A quantum dot of eleven unit cubes in two layers

Layer 1:
· A · ·
B C D E
F G H ·

Layer 2:
· · · ·
· · I J
K · · ·

Layers are stacked along z, with x to the right and y up the page. Bound the lowest eigenvalue λ of the continuum −∇² in the union of A to K, with ψ = 0 on its surface. Then bound the probabilities of some well-occupied cubes.

Bounds, including those on probabilities, are rounded outwards (lower ones down, upper ones up). Gaps and the probabilities' ranges come from the printed bounds.

Enlarging the dot lowers λ, so the enclosing 4×3×2 box gives λ ≥ π²(1/16 + 1/9 + 1/4) ≥ 4.180. The ball of the same volume 11, with a radius just under 1.3797, lies lower too (Faber–Krahn), so λ ≥ π²/1.3797² ≥ 5.184. Along a wall-to-wall chord of length ℓ, the kinetic energy is at least π²/ℓ² per unit probability. Summed over the axis-parallel chords through a point, 1/ℓ² is 1/16 + 1/4 + 1/4 = 9/16 in D; 1/9 + 1/4 + 1/4 = 11/18 in F; 1/16 + 1/9 + 1 = 169/144 in C; 1/9 + 1/9 + 1 = 11/9 in G; 1/16 + 1/4 + 1 = 21/16 in B and E; 1/9 + 1/4 + 1 = 49/36 in H; and no less in A, I, J and K. So λ ≥ 9π²/16 ≥ 5.551.

A plane section, which costs at least its own lowest level (certified separately), can replace two of the chords. Each cube then pays for its section and for the chord normal to it.

normal | sections and their lower bounds | a cheapest cube | λ ≥
x | BFK, DHI 9.58; ACG 10.96; EJ 12.33 | B: 9.58 + π²/16 | 10.19
y | BCDEIJ 4.69; FGHK 9.35; A 19.73 | C: 4.69 + π²/9 | 5.78
z | ABCDEFGH 3.20; IJ 12.33; K 19.73 | D: 3.20 + π²/4 | 5.66

The inscribed 3×2×1 box BCDFGH gives λ ≤ 49π²/36 ≤ 13.44. A better trial state mixes the normalized ground states of four boxes, each extended by zero: u₁ on BCDFGH (3×2×1, level 13.44), u₂ on DEIJ (2×1×2, level 14.81), u₃ on ACG (1×3×1, level 20.84) and u₄ on FK (1×1×2, level 22.21). Where they overlap, (∫uᵢuⱼ, ∫∇uᵢ·∇uⱼ) is (0.0671, 0.0973) for u₁u₂; (0.580, 7.01) for u₁u₃; (0.129, 0.779) for u₁u₄. These are rounded to the safe side, and ψ = 10u₁ + 4u₂ + u₃ + u₄ has ∫ψ² ≥ 137.548 and ∫|∇ψ|² ≤ 1787.574, so λ ≤ 13.00.

Hersch's method gives each shared face its own number p, and adds p∫ψ² over that face to the energy on one side and −p∫ψ² on the other, which changes nothing in total. Each cube then separates into intervals with these Robin coefficients at their ends (∞ at walls), and λ is at least the lowest cube's level. The table gives each interval's two coefficients and its ground state, with rounded constants and coordinates measured within the cube, and adds up the exact levels, each rounded down.

cube | x ends: ground state | y | z | level ≥
A | (∞, ∞): sin(πx) | (−2.9, ∞): sinh(2.88(1−y)) | (∞, ∞): sin(πz) | 9.86 − 8.31 + 9.86 = 11.41
B | (∞, −0.9): sin(0.542x) | (−0.5, ∞): sin(1.17(1−y)) | (∞, ∞): sin(πz) | 0.29 + 1.35 + 9.86 = 11.50
C | (0.9, −0.6): sinh(0.467x + 0.58) | (0.3, 2.9): sin(1.35(1−y) + 0.44) | (∞, ∞): sin(πz) | −0.22 + 1.82 + 9.86 = 11.46
D | (0.6, 1.5): cos(1.29x − 0.43) | (1.5, ∞): sin(2.17(1−y)) | (∞, 1.7): sin(2.22z) | 1.67 + 4.72 + 4.94 = 11.33
E | (−1.5, ∞): sinh(1.29(1−x)) | (∞, ∞): sin(πy) | (∞, 0.4): sin(1.79z) | −1.66 + 9.86 + 3.20 = 11.40
F | (∞, −0.2): sin(1.43x) | (∞, 0.5): sin(1.84y) | (∞, 2.9): sin(2.44z) | 2.05 + 3.37 + 5.96 = 11.38
G | (0.2, −0.4): cosh(0.547x + 0.38) | (∞, −0.3): sin(1.35y) | (∞, ∞): sin(πz) | −0.30 + 1.82 + 9.86 = 11.38
H | (0.4, ∞): sin(1.79(1−x)) | (∞, −1.5): sinh(1.29y) | (∞, ∞): sin(πz) | 3.20 − 1.66 + 9.86 = 11.40
I | (∞, 1): sin(2.03x) | (∞, ∞): sin(πy) | (−1.7, ∞): sinh(1.55(1−z)) | 4.11 + 9.86 − 2.42 = 11.55
J | (−1, ∞): (1−x) | (∞, ∞): sin(πy) | (−0.4, ∞): sin(1.26(1−z)) | 9.86 + 1.59 = 11.45
K | (∞, ∞): sin(πx) | (∞, ∞): sin(πy) | (−2.9, ∞): sinh(2.88(1−z)) | 9.86 + 9.86 − 8.31 = 11.41

Hence λ ≥ 11.33, set by D, which beats the planes' 10.19. Subdividing tightens this. Each row below uses the optimal p on its grid for the lower bound, and Rayleigh–Ritz with piecewise triquadratic functions for the upper one. Graded parts grow as 1:3:5 from both ends.

parts per side | numbers p | functions | lower | upper | gap/upper | time
1 | 13 | 27 | 11.42 | 12.60 | 9.4% | 10 ms
2 equal | 184 | 423 | 11.73 | 12.42 | 5.6% | 40 ms
4 equal | 1792 | 4431 | 12.01 | 12.32 | 2.5% | 0.4 s
4 graded | 1792 | 4431 | 12.09 | 12.31 | 1.8% | 0.5 s
6 graded | 6408 | 16247 | 12.18 | 12.29 | 0.90% | 1.9 s

Add a potential ±v where the ground state has probability P. As a trial state it gives λ(±v) ≤ λ ± vP, so with λ ≤ 12.29, Hersch's lower bounds on λ(+v) and λ(−v) confine P.

place | v | λ(+v) ≥ | λ(−v) ≥ | proved range of P | best trial state
D | 2 | 12.56 | 11.32 | 13.5% to 48.5% | 29.2%
C | 2 | 12.44 | 11.55 | 7.5% to 37.0% | 22.9%
G | 5 | 12.52 | 10.81 | 4.6% to 29.6% | 15.6%